Two-sided bounds for a Dirac particle in the Deutsch potential

In the continuum in three dimensions (ħ = c = 1, unit mass), the radial Dirac equations are G′ + κG/r = (1 + E − V)F and F′ − κF/r = (1 − E + V)G, with V = −1.5(1 − e^(−0.2r))/r. Bound the lowest level above −1 for κ = −1 (1s1/2), κ = −2 (2p3/2) and κ = 1 (2p1/2). Errors are relative to the binding energy 1 − E.

Bounds are rounded outwards (lower ones down, upper ones up). Errors come from the printed numbers.

Eliminating F shows that Q = ∫[(G′ + κG/r)²/(1 + E − V) + (1 − E + V)G²] dr vanishes on an eigenfunction. Its denominator is positive for E > −1, as V ≤ 0. Completing the square with any guess y(r) for −F/G gives Q ≥ ∫(1 + y²)(L − E)G² dr, where L = V + (1 − y² + y′ − 2κy/r)/(1 + y²). So E ≥ inf L. Since Q falls as E rises, any G with Q < 0 at a trial energy under 1 puts a level below it (Talman's minimax). Averages are taken in G². From a simple start, and with coefficients from convex optimization, each step adds the term that does best and can be rounded and proved in interval arithmetic, with near ties going to the shorter formula. A few of the others, picked by rank, are compared with it, using unrounded and uncertified optima. The tables give L at a few radii, the lower bound's error, and the time to round and prove it. Errors are measured from the middle of a validated node count's interval.

Take κ = −1 (1s1/2).
1. With y = 0.13, L = V + (0.9831 + 0.26/r)/1.0169 ≥ 0.823, tightest at r ≈ 3.7.
2. Adding e^(−0.2r) removes 97% of the error. That gain would be 92% as large with r/(100 + r²) and 40% with r/(0.25 + r²). With y = 0.213 − 0.2086e^(−0.2r), y′ + 2y/r = 0.426/r + 0.04172(r − 10)e^(−0.2r)/r and L ≥ 0.84241, tightest at r ≈ 5.7.
3. Adding r e^(−0.1r) removes 59% of the error. That gain would be 93% as large with r/(10 + r) and 6.0% with r/(4 + r²). With y = 0.276 − 0.2696e^(−0.2r) − 0.01307r e^(−0.1r), y′ + 2y/r = 0.552/r + 0.05392(r − 10)e^(−0.2r)/r + 0.001307(r − 30)e^(−0.1r) and L ≥ 0.84278, tightest at r ≈ 2.0 and 6.2.
4. Adding r/(100 + r²) removes 51% of the error. That gain would be 74% as large with r e^(−2r) and 12% with r/√(25 + r²). With y = 0.286 − 0.2837e^(−0.2r) − 0.0064r e^(−0.1r) − 0.628r/(100 + r²), y′ + 2y/r = 0.572/r + 0.05674(r − 10)e^(−0.2r)/r + 0.00064(r − 30)e^(−0.1r) − 0.628(300 + r²)/(100 + r²)² and L ≥ 0.84291, tightest at r ≈ 1.3 and 5.4.
A node count gives 0.8430335 < E < 0.8430336.
step | L(1) | L(2.6) | L(4.7) | L(7.5) | L(10) | error | time
1 | 0.951 | 0.831 | 0.827 | 0.845 | 0.863 | 13% | 10 ms
2 | 0.84291 | 0.84288 | 0.84255 | 0.84295 | 0.84547 | 0.40% | 80 ms
3 | 0.84449 | 0.84289 | 0.84289 | 0.84289 | 0.84357 | 0.16% | 0.2 s
4 | 0.84300 | 0.84311 | 0.84293 | 0.84303 | 0.84328 | 0.079% | 0.3 s
G = r e^(−0.27r) has ⟨V⟩ = −1296/6845 ≈ −0.189335 and ⟨0.27²/(1.8465 − V)⟩ ≈ 0.035825, whose sum is below −0.1535, so E ≤ 0.8465 (2.2%). G = r e^(−0.405√(r² + 25)) has ⟨V⟩ ≈ −0.19422553 and ⟨(0.405r/√(25 + r²))²/(1.843073 − V)⟩ ≈ 0.03729773, whose sum is below −0.156927, so E ≤ 0.843073 (0.025%). The Schrödinger equation gives about 0.843369, rest mass included, which these bounds exclude even without the node count.

Take κ = −2 (2p3/2). As V ≥ −1.5/r, E ≥ √(1 − (1.5/2)²) ≥ 0.661 (204%).
1. With y = 0.15, L = V + (0.9775 + 0.6/r)/1.0225 ≥ 0.878, tightest at r ≈ 6.8.
2. Adding r/√(100 + r²) removes 97% of the error. That gain would be 99% as large with r e^(−0.05r). With y = 0.034 + 0.183r/√(100 + r²), y′ + 4y/r = 0.136/r + 0.732(125 + r²)/(100 + r²)^(3/2) and L ≥ 0.88821, tightest at r ≈ 4.6 and 11.
3. Adding r/(5 + r) removes 65% of the error. That gain would be 87% as large with r e^(−r). With y = 0.002 + 0.097r/√(100 + r²) + 0.1381r/(5 + r), y′ + 4y/r = 0.008/r + 0.388(125 + r²)/(100 + r²)^(3/2) + 0.1381(25 + 4r)/(5 + r)² and L ≥ 0.88844, tightest at r ≈ 8.9.
A node count gives 0.8885647 < E < 0.8885648.
step | L(3) | L(5) | L(7.8) | L(11) | L(20) | error | time
1 | 0.926 | 0.884 | 0.879 | 0.888 | 0.912 | 9.5% | 20 ms
2 | 0.89007 | 0.88825 | 0.88841 | 0.88825 | 0.89078 | 0.32% | 0.1 s
3 | 0.88850 | 0.88854 | 0.88847 | 0.88854 | 0.89024 | 0.11% | 0.2 s
G = r² e^(−0.29r) has ⟨V⟩ = −582233/3855735 ≈ −0.151004 and ⟨0.29²/(1.8903 − V)⟩ ≈ 0.041214, whose sum is below −0.1097, so E ≤ 0.8903 (1.6%). G = r² e^(−0.382√(r² + 36)) has ⟨V⟩ ≈ −0.15438735 and ⟨(0.382r/√(36 + r²))²/(1.888594 − V)⟩ ≈ 0.04298053, whose sum is below −0.111406, so E ≤ 0.888594 (0.026%).

Take κ = 1 (2p1/2).
1. With y = −1.37/r + 0.13, y′ − 2y/r = 4.11/r² − 0.26/r and L ≥ 0.876, tightest at r ≈ 6.4.
2. Adding r/√(100 + r²) removes 97% of the error. That gain would be 99% as large with r e^(−0.05r). With y = −1.371/r + 0.018 + 0.1924r/√(100 + r²), y′ − 2y/r = 4.113/r² − 0.036/r − 0.3848(50 + r²)/(100 + r²)^(3/2) and L ≥ 0.88684, tightest at r ≈ 4.4 and 10.
3. Adding 1/(5 + r) removes 50% of the error. That gain would be 82% as large with r e^(−r). With y = −1.33/r + 0.17 + 0.072r/√(100 + r²) − 1.0724/(5 + r), y′ − 2y/r = 3.99/r² − 0.34/r − 0.144(50 + r²)/(100 + r²)^(3/2) + 1.0724(10 + 3r)/(r(5 + r)²) and L ≥ 0.88702, tightest at r ≈ 3.6 and 8.4.
A node count gives 0.8871997 < E < 0.8871998.
step | L(2) | L(4.8) | L(7.6) | L(11) | L(20) | error | time
1 | 0.968 | 0.881 | 0.878 | 0.889 | 0.916 | 9.9% | 0.1 s
2 | 0.89411 | 0.88688 | 0.88703 | 0.88687 | 0.89036 | 0.32% | 0.2 s
3 | 0.88907 | 0.88709 | 0.88704 | 0.88718 | 0.88889 | 0.16% | 0.3 s
G = r² e^(−0.3r) has ⟨V⟩ = −315/2048 ≈ −0.153809 and ⟨(3/r − 0.3)²/(1.8888 − V)⟩ ≈ 0.042607, whose sum is below −0.1112, so E ≤ 0.8888 (1.4%). G = r² e^(−0.389√(r² + 36)) has ⟨V⟩ ≈ −0.15551951 and ⟨(3/r − 0.389r/√(36 + r²))²/(1.887222 − V)⟩ ≈ 0.04274105, whose sum is below −0.112778, so E ≤ 0.887222 (0.020%).

Without the node counts, the best bounds above put E(−2) − E(−1) between 0.04536 and 0.04569, and E(1) − E(−2) between −0.00158 and −0.00121, which fixes the sign of this spin–orbit splitting.